Four estimates tested against bounds for the Bose–Hubbard model on a wheel with seven spokes

The bonds ⟨ij⟩ are 1–2, 1–7, 1–8, 2–3, 2–8, 3–4, 3–8, 4–5, 4–8, 5–6, 5–8, 6–7, 6–8, 7–8. N bosons have H = −Σ t(bᵢ†bⱼ + bⱼ†bᵢ) + Σ U nᵢ(nᵢ − 1)/2. On which side of the lowest eigenvalue E₀ do the usual estimates from three moments of a state φ fall?
  (a) N = 2; t = 2 on 1–2, 1–7, 2–3, 3–4, 4–5, 5–6, 6–7 and 1 elsewhere; U = 3; φ is built from a configuration of lowest energy
  (b) N = 2; t = 1; U = 4; φ is built from a configuration of lowest energy

Bounds are rounded outwards (lower ones down, upper ones up), while estimates and Ritz values are rounded to the nearest. Percentages come from the rounded numbers as printed.

(a) Use the symmetric wavefunction ψ of the N positions, labelled by the sites' occupations. A hop from a site with n bosons then carries a factor n. No off-diagonal element is positive, so by Perron–Frobenius some ground state is nonnegative and has every symmetry. Up to the site permutations (1 2 3 4 5 6 7) and (1 2)(3 7)(4 6), the amplitudes (with their weights) are ψ₁ on 20000000 (7), ψ₂ on 11000000 (14), ψ₃ on 10100000 (14), ψ₄ on 10010000 (14), ψ₅ on 10000001 (14), ψ₆ on 00000002 (1). The weight w counts the configurations that share an amplitude, times N!/Π nᵢ!. H is symmetric for the squared norm Σ wψ², and ⟨H⟩ = Σ wψ(Hψ)/Σ wψ². On the amplitudes, H acts as
  (Hψ)₁ = 3ψ₁ − 8ψ₂ − 2ψ₅
  (Hψ)₂ = −4ψ₁ − 4ψ₃ − 2ψ₅
  (Hψ)₃ = −4ψ₂ − 4ψ₄ − 2ψ₅
  (Hψ)₄ = −4ψ₃ − 4ψ₄ − 2ψ₅
  (Hψ)₅ = −ψ₁ − 2ψ₂ − 2ψ₃ − 2ψ₄ − 4ψ₅ − ψ₆
  (Hψ)₆ = −14ψ₅ + 3ψ₆

φ = (0, 1, 0, 0, 0, 0) has Hφ = (−8, 0, −4, 0, −2, 0) and H²φ = (−20, 52, 4, 20, 24, 28). Its means of H, H² and H³ are 0/14, 728/14, 224/14, so its energy is η = 0, with variance σ² = 52 and third central moment κ = 16. In the span of φ and Hφ, the Ritz values are η + y ± √(y² + σ²) with y = κ/(2σ²), here 2/13 ± √(4/169 + 52) ≈ −7.059, 7.367, and φ's squared overlap with the lower state is p = [1 + y/√(y² + σ²)]/2 ≈ 0.511.

For any positive ψ, the lowest level is a weighted average of the entry-by-entry ratios Hψ/ψ, as the overlap of ψ with that nonnegative ground state shows. So the least ratio is a lower bound (Barta), while ⟨H⟩ is an upper bound. ψ = (29, 36, 39, 40, 49, 52) gives Hψ = (−299, −370, −402, −414, −507, −530), with ratios of about −10.31, −10.28, −10.31, −10.35, −10.35, −10.19. The least gives E₀ ≥ −10.35, and ⟨H⟩ = (−60697 − 186480 − 219492 − 231840 − 347802 − 27560)/(5887 + 18144 + 21294 + 22400 + 33614 + 2704) ≤ −10.3214.

Hence −10.35 ≤ E₀ ≤ −10.3214, a gap of 0.28% of the trial energy's depth below the best unsymmetrized configuration (at 0). Numerically (uncertified) E₀ ≈ −10.3215, so the lower bound has over 99% of the slack.

Set against that enclosure, the estimates from φ (with the Ritz values and p unrounded) are
  Weinstein, η − σ: −7.211, above E₀
  Temple, η − σ²/(β − η) with the upper Ritz value for β: −7.059, above E₀
  Davidson, which multiplies the lower Ritz value's gain on η by 2 − p: −10.513, below E₀
  connected moments, η − σ⁴/κ: −169.000, below E₀
Temple's formula has returned the lower Ritz value, an upper bound: it needs a β that is at most the second level. Weinstein's interval η ± σ always holds some level, but here not the lowest.

(b) Now
  (Hψ)₁ = 4ψ₁ − 4ψ₂ − 2ψ₅
  (Hψ)₂ = −2ψ₁ − 2ψ₃ − 2ψ₅
  (Hψ)₃ = −2ψ₂ − 2ψ₄ − 2ψ₅
  (Hψ)₄ = −2ψ₃ − 2ψ₄ − 2ψ₅
  (Hψ)₅ = −ψ₁ − 2ψ₂ − 2ψ₃ − 2ψ₄ − 2ψ₅ − ψ₆
  (Hψ)₆ = −14ψ₅ + 4ψ₆

φ = (0, 1, 0, 0, 0, 0) has Hφ = (−4, 0, −2, 0, −2, 0) and H²φ = (−12, 16, 4, 8, 12, 28). Its means of H, H² and H³ are 0/14, 224/14, −112/14, so η = 0, with σ² = 16 and κ = −8. The Ritz values are −1/4 ± √(1/16 + 16) ≈ −4.258, 3.758, and p ≈ 0.469.

ψ = (17, 24, 26, 27, 43, 54) gives Hψ = (−114, −172, −188, −192, −311, −386), with ratios of about −6.71, −7.17, −7.23, −7.11, −7.23, −7.15. The least gives E₀ ≥ −311/43 ≥ −7.2326, and ⟨H⟩ = (−13566 − 57792 − 68432 − 72576 − 187222 − 20844)/(2023 + 8064 + 9464 + 10206 + 25886 + 2916) ≤ −7.1796.

Hence −7.2326 ≤ E₀ ≤ −7.1796, a gap of 0.74% of the trial energy's depth below the best unsymmetrized configuration (at 0). Numerically E₀ ≈ −7.1806, so the lower bound has 98% of the slack.

Set against that enclosure, the estimates from φ (with the Ritz values and p unrounded) are
  Weinstein: −4.000, above E₀
  Temple: −4.258, above E₀
  Davidson: −6.520, above E₀
  connected moments: 32.000, above E₀